Delsarte–Yudin bounds for 128 particles on the sphere S¹³ with the Coulomb repulsion 1/r

N = 128 classical particles lie on the unit sphere in ℝ¹⁴, and r is the chord between two. The energy E sums 1/r over all 8128 pairs, and E₀ is its minimum.

Bounds are rounded outwards (lower ones down, upper ones up). Gaps come from the printed bounds.

With t = x·y = 1 − r²/2, a pair has f(t) = 1/(2 − 2t)^(1/2). The zonal polynomials of S¹³ are P₁ = t, P₂ = (14t² − 1)/13, P₃ = (16t³ − 3t)/13, P₄ = (96t⁴ − 32t² + 1)/65, P₅ = (24t⁵ − 12t³ + t)/13, … By the addition theorem, each structure factor S_k = 1 + (1/64) Σ_pairs P_k(t) is a sum of squares. For h = Σ c_k P_k,
E = 8192 c₀ − 64 h(1) + Σ_pairs (f − h) + 64 Σ_(k≥1) c_k S_k,
so E₀ ≥ 8192 c₀ − 64 h(1) if h ≤ f and c₁, c₂, … ≥ 0.

Where should h touch f? The uniform moments are ⟨t^j⟩ = 0, 1/14, 0, 3/224, 0, … If S₁ to S_m vanished, a particle's 127 partners would have Σ t^j = 128⟨t^j⟩ − 1 = −1, 57/7, −1, 5/7, −1, … up to j = m. Rule m, the Gauss or Radau quadrature for these sums, puts w partners at each root t of a polynomial. As f's derivatives are nonnegative, its Hermite interpolant there is an h ≤ f. Each has c_k ≥ 0, and proves E₀ ≥ 64 Σ w f. The last column is the rule's own 1 + Σ w P_(m+1)(t), which no real configuration can make negative. All entries are calculated from the unrounded t and w.
m | polynomial | t (w) | f(t) | lower bound | S_(m+1)
1 | 127t + 1 | −0.008 (127) | 0.7043 | 5724 | −8.8
2 | (t + 1)(441t − 25) | −1 (7.76), 0.057 (119.24) | 0.5000, 0.7280 | 5804.2 | −8.3
3 | 791t² + 91t − 50 | −0.315 (51.28), 0.200 (75.72) | 0.6165, 0.7908 | 5855.52 | −0.12
4 | (t + 1)(400t² + 41t − 25) | −1 (0.12), −0.306 (52.42), 0.204 (74.46) | 0.5000, 0.6186, 0.7925 | 5856.03 | 1.4
At m = 5, 144t³ + 1456t² + 155t − 91 has a root outside (−1, 1). Rule 4 has S₆ = 1.7, S₇ = 0.63, S₈ = 0.92, S₉ = 0.97, S₁₀ = 1.2, and nothing negative up to k = 18, so by duality those degrees add nothing.

For an explicit h of degree 4, round the nodes to −1, −0.3, −0.3, 0.2, 0.2 (doubled where h is tangent). Calculated unrounded and shown to 6 decimals, f's divided differences are
order 0: 0.5, 0.620174, 0.620174, 0.790569, 0.790569
order 1: 0.171677, 0.238528, 0.340791, 0.494106
order 2: 0.095502, 0.204526, 0.306629
order 3: 0.090853, 0.204205
order 4: 0.09446
h = 0.5 + 0.171677(t + 1) + 0.095502(t + 1)(t + 0.3) + 0.090853(t + 1)(t + 0.3)² + 0.09446(t + 1)(t + 0.3)²(t − 0.2)
= 0.706804 + 0.353984t + 0.275818t² + 0.223097t³ + 0.09446t⁴
= 0.72777 + 0.395815 P₁ + 0.285354 P₂ + 0.181266 P₃ + 0.063957 P₄.
Here f − h = (t + 1)(t + 0.3)²(t − 0.2)² f⁽⁵⁾(ξ)/120 ≥ 0, h(1) = 1.65416 and E₀ ≥ 5856.0.

The best of 223 numerical descents has, numerically, 128 inequivalent sites, with t from −0.586 to 0.368. Its verified energy gives 5856.03 ≤ E₀ ≤ 5858.29. Random positions average 5929.65, so the correlation energy (the amount that the upper bound saves) is 71.36. Relative to the correlation energy, the gap is 188% at degree 1, 76% at 2, 3.9% at 3 and 3.2% at 4.

Of the remaining gap of 2.26, Σ (f − h) supplies 53.8% (all shares are uncertified, and from unrounded values). Here the trial's pairs are assigned to the relaxed optimum's nearest shell in t:
r | partners, relaxed | partners, trial | share of gap
1.262 | 74.5 | 75.09 | 36.6%
1.616 | 52.4 | 51.91 | 17.2%
2.000 | 0.12 | 0 | 0%
The S_k supply 46.2%. Forbidding P_k at degree 4 adds the last column to the relative gap. A 0 means zero within the solvers' tolerance.
k | c_k | relaxed S_k | trial S_k | share of gap | loss
1 | 0.396 | 0 | 2.0×10⁻⁹ | under 0.1% | 1400%
2 | 0.286 | 0 | 0.00023 | 0.2% | 184%
3 | 0.182 | 0 | 0.0082 | 4.2% | 73%
4 | 0.0639 | 0 | 0.23 | 41.8% | 0.71%

No slack term can exceed the gap, so a ground state has every r ≥ 0.25 (by interval bounds on the last f − h; the trial's least is 1.125) and S₁ ≤ 2.26/(64c₁) ≤ 0.090, or |Σx| ≤ 3.4.